The order of the low levels of BeHeH⁵⁺ (line, R = 0.6 bohr)

Two electrons move in the continuum around fixed nuclei: He, Be and H lie on a line in that order, with spacing R, where R = 0.6. In atomic units Ĥ = h₁ + h₂ + 1/r₁₂, with h = −∇²/2 − 2/r_He − 4/r_Be − 1/r_H. Energies omit the nuclear repulsion, 4/0.6 + 8/0.6 + 2/1.2 ≈ 21.667. The point group is C∞v, of whose rotations about the z axis only multiples of 45° are used to sort the states. Levels are numbered 1¹Σ⁺, 2¹Σ⁺, … in each sector. How much of their order can be proved?

Bounds are rounded outwards (lower ones down, upper ones up). Gaps come from the printed numbers.

The states of h below −1.23 are counted by the eigenvalues above 1 of its Birman–Schwinger kernel. Expanding that in 1950 Sturmians, with a bound on the rest, shows that eigenvalue number 31 is at most 0.922, so there are only 30: 10×σ + 6×π + 3×δ + φ. Gaussian orbitals |i⟩ approximate those, and 6×σ + 3×π + δ more allow for correlation. Bounds on their residuals prove h ≥ Σ eᵢ|i⟩⟨i| − 1.23(1 − P), where P projects on all 44. These are the main ones used below, with their radius about the centre of charge, their mean inverse distance from each kind of centre (which shows where they sit) and their e:

orbital | √⟨r²⟩ | ⟨1/r_He⟩ | ⟨1/r_Be⟩ | ⟨1/r_H⟩ | e
1σ | 0.418 | 1.82 | 4.04 | 1.57 | −13.016
2σ | 0.794 | 2.31 | 1.65 | 1.36 | −6.704
1π | 0.964 | 1.15 | 1.36 | 1.03 | −4.990
3σ | 1.19 | 0.93 | 1.46 | 1.31 | −4.694
4σ | 1.5 | 0.99 | 0.86 | 1.00 | −3.051
5σ | 1.9 | 0.83 | 0.73 | 0.64 | −2.762
2π | 1.6 | 0.79 | 0.77 | 0.78 | −2.750
1δ | 1.7 | 0.67 | 0.71 | 0.64 | −2.543
3π | 2.2 | 0.60 | 0.67 | 0.57 | −2.390
6σ | 2.4 | 0.50 | 0.67 | 0.62 | −2.260

Without repulsion a configuration has its bare energy, the sum of its e. A state with an electron outside P is only known to lie above −13.016 − 1.23 = −14.246, a ceiling on every bound from these orbitals. Bazley's projection restores part of the repulsion: by Cauchy–Schwarz, 1/r₁₂ is at least the operator that is (Q r₁₂ Q)⁻¹ on a set Q of configurations and 0 elsewhere, so that replacement lowers every level. Here Q holds all 1936 products, and the true Ĥ in the same space gives upper bounds (24 s). Each gap is relative to the level's distance below the one-electron ion at −13.014.

level | leading configuration (uncertified) | its bare energy | lower | upper | gap
1¹Σ⁺ | (1σ)² 98% | −13.016 − 13.016 = −26.032 | −23.763 | −23.606 | 1.5%
1³Σ⁺ | 1σ 2σ over 99% | −13.016 − 6.704 = −19.720 | −18.486 | −18.468 | 0.33%
2¹Σ⁺ | 1σ 2σ 97% | −13.016 − 6.704 = −19.720 | −18.144 | −18.057 | 1.7%
1³Π | 1σ 1π 98% | −13.016 − 4.990 = −18.006 | −16.896 | −16.878 | 0.47%
2³Σ⁺ | 1σ 3σ 98% | −13.016 − 4.694 = −17.710 | −16.755 | −16.743 | 0.32%
1¹Π | 1σ 1π 96% | −13.016 − 4.990 = −18.006 | −16.743 | −16.694 | 1.3%
3¹Σ⁺ | 1σ 3σ 95% | −13.016 − 4.694 = −17.710 | −16.558 | −16.499 | 1.7%
3³Σ⁺ | 1σ 4σ 91% | −13.016 − 3.051 = −16.067 | −15.294 | −15.275 | 0.84%
4¹Σ⁺ | 1σ 4σ 94% | −13.016 − 3.051 = −16.067 | −15.273 | −15.248 | 1.1%
4³Σ⁺ | 1σ 5σ 91% | −13.016 − 2.762 = −15.778 | −15.147 | −15.129 | 0.85%
5¹Σ⁺ | 1σ 5σ 92% | −13.016 − 2.762 = −15.778 | −15.104 | −15.068 | 1.8%
2³Π | 1σ 2π 96% | −13.016 − 2.750 = −15.766 | −15.065 | −15.044 | 1.0%
2¹Π | 1σ 2π 96% | −13.016 − 2.750 = −15.766 | −15.060 | −15.036 | 1.2%
1³Δ | 1σ 1δ 96% | −13.016 − 2.543 = −15.559 | −14.916 | −14.897 | 1.0%
1¹Δ | 1σ 1δ 96% | −13.016 − 2.543 = −15.559 | −14.913 | −14.892 | 1.1%
3³Π | 1σ 3π 94% | −13.016 − 2.390 = −15.406 | −14.836 | −14.821 | 0.83%
3¹Π | 1σ 3π 90% | −13.016 − 2.390 = −15.406 | −14.796 | −14.766 | 1.7%
5³Σ⁺ | 1σ 6σ 95% | −13.016 − 2.260 = −15.276 | −14.765 | −14.752 | 0.75%

The same calculation puts every other level at −14.716 or above, so exactly 5·1 + 4·2 + 5·3 + 4·6 = 52 states lie lower, counting each level's spin and spatial degeneracy. The proved order is 1¹Σ⁺ < 1³Σ⁺ < 2¹Σ⁺ < 1³Π < {2³Σ⁺, 1¹Π} < 3¹Σ⁺ < 3³Σ⁺ < 4¹Σ⁺ < 4³Σ⁺ < 5¹Σ⁺ < {2³Π, 2¹Π} < {1³Δ, 1¹Δ} < 3³Π < 3¹Π < 5³Σ⁺, with overlapping enclosures in braces.

Separate Temple–Lehmann bounds with correlated Gaussians narrow 1¹Σ⁺ to [−23.6143747, −23.6143525], 1³Σ⁺ to [−18.471006, −18.470716] and 1³Π to [−16.881965, −16.881292].

Where one configuration makes up at least half of both a triplet and a singlet of the same symmetry, the best of these enclosures test Hund's rule. The means are those of the pure configuration in each spin:

configuration | levels | ⟨r₁₂⟩ | ⟨1/r₁₂⟩ | singlet − triplet | lower level
1σ 2σ | 1³Σ⁺, 2¹Σ⁺ | 0.912, 0.757 | 1.28, 1.76 | [0.326716, 0.414006] | triplet
1σ 1π | 1³Π, 1¹Π | 1.01, 0.921 | 1.17, 1.42 | [0.138292, 0.187965] | triplet
1σ 3σ | 2³Σ⁺, 3¹Σ⁺ | 1.17, 1.13 | 1.00, 1.30 | [0.185, 0.256] | triplet
1σ 4σ | 3³Σ⁺, 4¹Σ⁺ | 1.43, 1.42 | 0.839, 0.876 | [0.002, 0.046] | triplet
1σ 5σ | 4³Σ⁺, 5¹Σ⁺ | 1.84, 1.83 | 0.665, 0.742 | [0.025, 0.079] | triplet
1σ 2π | 2³Π, 2¹Π | 1.55, 1.54 | 0.761, 0.779 | [−0.016, 0.029] | undecided
1σ 1δ | 1³Δ, 1¹Δ | 1.67, 1.67 | 0.699, 0.709 | [−0.016, 0.024] | undecided
1σ 3π | 3³Π, 3¹Π | 2.08, 2.07 | 0.609, 0.677 | [0.025, 0.070] | triplet